Bosons with three-body repulsion on the trellis lattice at filling 2

Each site of the infinite trellis lattice (the 3.3.3.4.4 tiling, of ladders joined by zigzag bonds) holds any number of bosons, n = b†b. A site has 2 leg bonds, 1 rung bond and 2 zigzag bonds.
H = −Σ_leg K_ij − Σ_rung K_ij − Σ_zigzag K_ij + Σ u_i, with K_ij = b_i†b_j + h.c. and u = 2n(n − 1) + (20/3)n(n − 1)(n − 2).
Bound e, the lowest energy per site at mean density ⟨n⟩ = 2.

Bounds and percentage ranges are rounded outwards (lower ends down, upper ends up). Gaps and other percentages come from the printed numbers.

Anderson's bound writes H as a sum of overlapping cluster Hamiltonians h, each at least its lowest level. A chemical potential handles the density: replacing u by v = u − 9.3n shifts e by −18.6. Each h conserves N = Σ n, so small N can be diagonalized (levels at or near the minimum are rounded down, to certified floors). For the tail of large N, h is bounded by a sum of one-site floors, since ±K_ij ≤ n_i + n_j.
A leg bond has h = −K₁₂ + 0.2(v₁ + v₂). On |2, 2⟩, |3, 1⟩, |4, 0⟩ (symmetrized) it is [−5.84, −2√3, 0; −2√3, 2.96, −2; 0, −2, 29.36]. For N = 0…4 the lowest levels are 0, −2.86, −5.36, −7.033, −7.0519. For whole n the floor is (4/3)n³ − 3.6n² − (89/150)n ≥ 8n − 22.18 on each end, so h ≥ 8N − 44.36, which is at least −4.36 from N = 5 on.
A rung bond has the same h as a leg bond.
A zigzag bond has the same h as a leg bond.
So e ≥ 18.6 − 7.0519 + 1/2 × (−7.0519) − 7.0519 ≥ 0.970.

For the star of bonds around a site, let h be 0.72u − 17.12n at the centre, plus the mean of 0.11u − 1.77n − K over its 2 leg neighbours, plus 0.06u − 0.88n − 0.5K for its rung neighbour, plus the mean of 0.11u − 1.77n − K over its 2 zigzag neighbours. For N = 0…17 the lowest levels are 0, −17.197, −31.546, −32.804, −34.011, −35.158, −36.238, −37.24, −38.15, −38.945, −39.594, −40.052, −40.2415, −39.274, −37.89, −36.147, −34.037, −31.482. For whole n the floor is 4.8n³ − 12.96n² − 11.46n ≥ 5n − 46.36 on the centre, (11/30)n³ − 0.99n² − (457/600)n ≥ 5n − 16.295 on each of 2 tips, 0.4n³ − 1.08n² − 0.7n ≥ 5n − 16.02 on one tip and (11/30)n³ − 0.99n² − (457/600)n ≥ 5n − 16.295 on each of 2 tips, so h ≥ 5N − 127.56, which is at least −37.56 from N = 18 on. The stars add up to H with u replaced by u − 21.54n, so e ≥ 43.08 − 40.2415 ≥ 2.838.

Trial states bound e from above. The best Gutzwiller product of one-site states that was found has probabilities P(0), P(1), … ≈ <0.001, 0.031, 0.937, 0.032, <0.001, … with |⟨b⟩| = 0.54. From its unrounded amplitudes, on-site energy 5.3969 and hopping −1.48386 give e ≤ 3.914. Products of clusters of 2 sites, holding 1/2 of the zigzag bonds, give 3.814. Those of 3 sites, holding 1/3 of the leg bonds and 2/3 of the zigzag bonds, give 3.682. Those of 4 sites, holding 1/2 of the leg bonds and 3/4 of the zigzag bonds, give 3.605. A pair gas starts from n = 2 everywhere, with energy 4. Exciting a bond to (|3, 1⟩ + |1, 3⟩)/√2 costs Δ = 44, with matrix element τ = 2√3 on leg, rung and zigzag bonds. Let ψ be the square root of a distribution that excites disjoint bonds with weight y² each, y = 0.075. As ψ ≥ 0 and no off-diagonal element of H is positive, other hops can be dropped, and a bond that is excited with probability w adds at most w(Δ − 2τ/y). The monomer–dimer recursion gives w ≥ 0.005356. With 1, 1/2 and 1 bonds per site that adds at most −0.647, so e ≤ 3.353.

In the table, a cluster's bonds first have equal weights within a class, each with its share of its ends. Then each u, n and bond gets its own weight. The chemical potential is optimized for every entry. Sectors up to the listed N (lower for a row's smaller clusters) are certified one by one, on symmetric states, which hold the lowest level by Perron–Frobenius. A star's rim is the bonds among its tips. Gaps from the reweighted bounds to 3.353 are relative to T = 1.24, the size of the retained hopping energy in the pair gas.
clusters | sites | N ≤ | states in the largest sector | e ≥ (equal) | e ≥ (reweighted) | gap | seconds
bonds | 2, 2, 2 | 24 | 13 | 0.970 | 0.970 | 192% | 0.3
triangles + rung bonds | 3, 2 | 9 | 30 | 1.718 | 1.751 | 129% | 0.2
4-rings + zigzag bonds | 4, 2 | 12 | 119 | 1.629 | 1.636 | 138% | 0.2
two triangles on one bond + rung bonds | 4, 2 | 12 | 231 | 2.025 | 2.063 | 104% | 0.4
stars | 6 | 17 | 8316 | 2.690 | 2.839 | 41% | 5
stars with their rims | 6 | 17 | 13332 | 2.623 | 2.839 | 41% | 9

Once averaged over the lattice's symmetries, a state has the same ⟨n⟩, ⟨u⟩ and ⟨K⟩ throughout each class, and reweighting exploits that. The optimum of the equally weighted stars with their rims has these uncertified averages:
part | averages | its best share of the class's u or K
α: 1 site of degree 5 | ⟨n⟩ = 2.00, ⟨u⟩ = 6.13 | 0.71
β: 2 sites of degree 2 | ⟨n⟩ = 2.00, ⟨u⟩ = 5.31 | 0.11
γ: 1 site of degree 1 | ⟨n⟩ = 2.00, ⟨u⟩ = 5.13 | 0.06
δ: 2 sites of degree 3 | ⟨n⟩ = 2.00, ⟨u⟩ = 5.71 | 0.12
2 leg bonds α–β | ⟨K⟩ = 1.15 | 1.00
1 rung bond α–γ | ⟨K⟩ = 1.37 | 1.00
2 zigzag bonds α–δ | ⟨K⟩ = 1.07 | 1.00
2 zigzag bonds β–δ | ⟨K⟩ = 1.27 | <0.01
1 leg bond δ–δ | ⟨K⟩ = 1.34 | <0.01
After reweighting, ⟨u⟩ = 5.77 on sites, ⟨K⟩ = 1.17 on leg bonds, ⟨K⟩ = 1.17 on rung bonds and ⟨K⟩ = 1.17 on zigzag bonds. Leaving the weights of n, of u or of the bonds unoptimized gives 2.705, 2.639 or 2.692. With all weights free, also making equivalent sites agree on every P(n) up to n = 5 gives 2.840. At the reweighted optimum (2.839) the 6-site cluster has N = 12. Thus 2.840 ≤ e ≤ 3.353, and the Gutzwiller bound is too high by 45% to 87% of T.

With the hopping scaled by s, using reweighted two triangles on one bond + rung bonds:
s | e ≥ | Gutzwiller e ≤ | its largest |⟨b⟩|
1/4 | 3.892 | 4.000 | 0
1/2 | 3.548 | 4.000 | 0
3/4 | 2.940 | 4.000 | 0
5/4 | 0.935 | 3.256 | 0.84
3/2 | −0.409 | 2.203 | 0.98
2 | −3.579 | −0.546 | 1.10
As e is concave in s, the true hopping energy at s = 1 is at least (−3.579 − 3.353)/1 = −6.932 and at most (3.353 − 3.892)/0.75 < −0.718.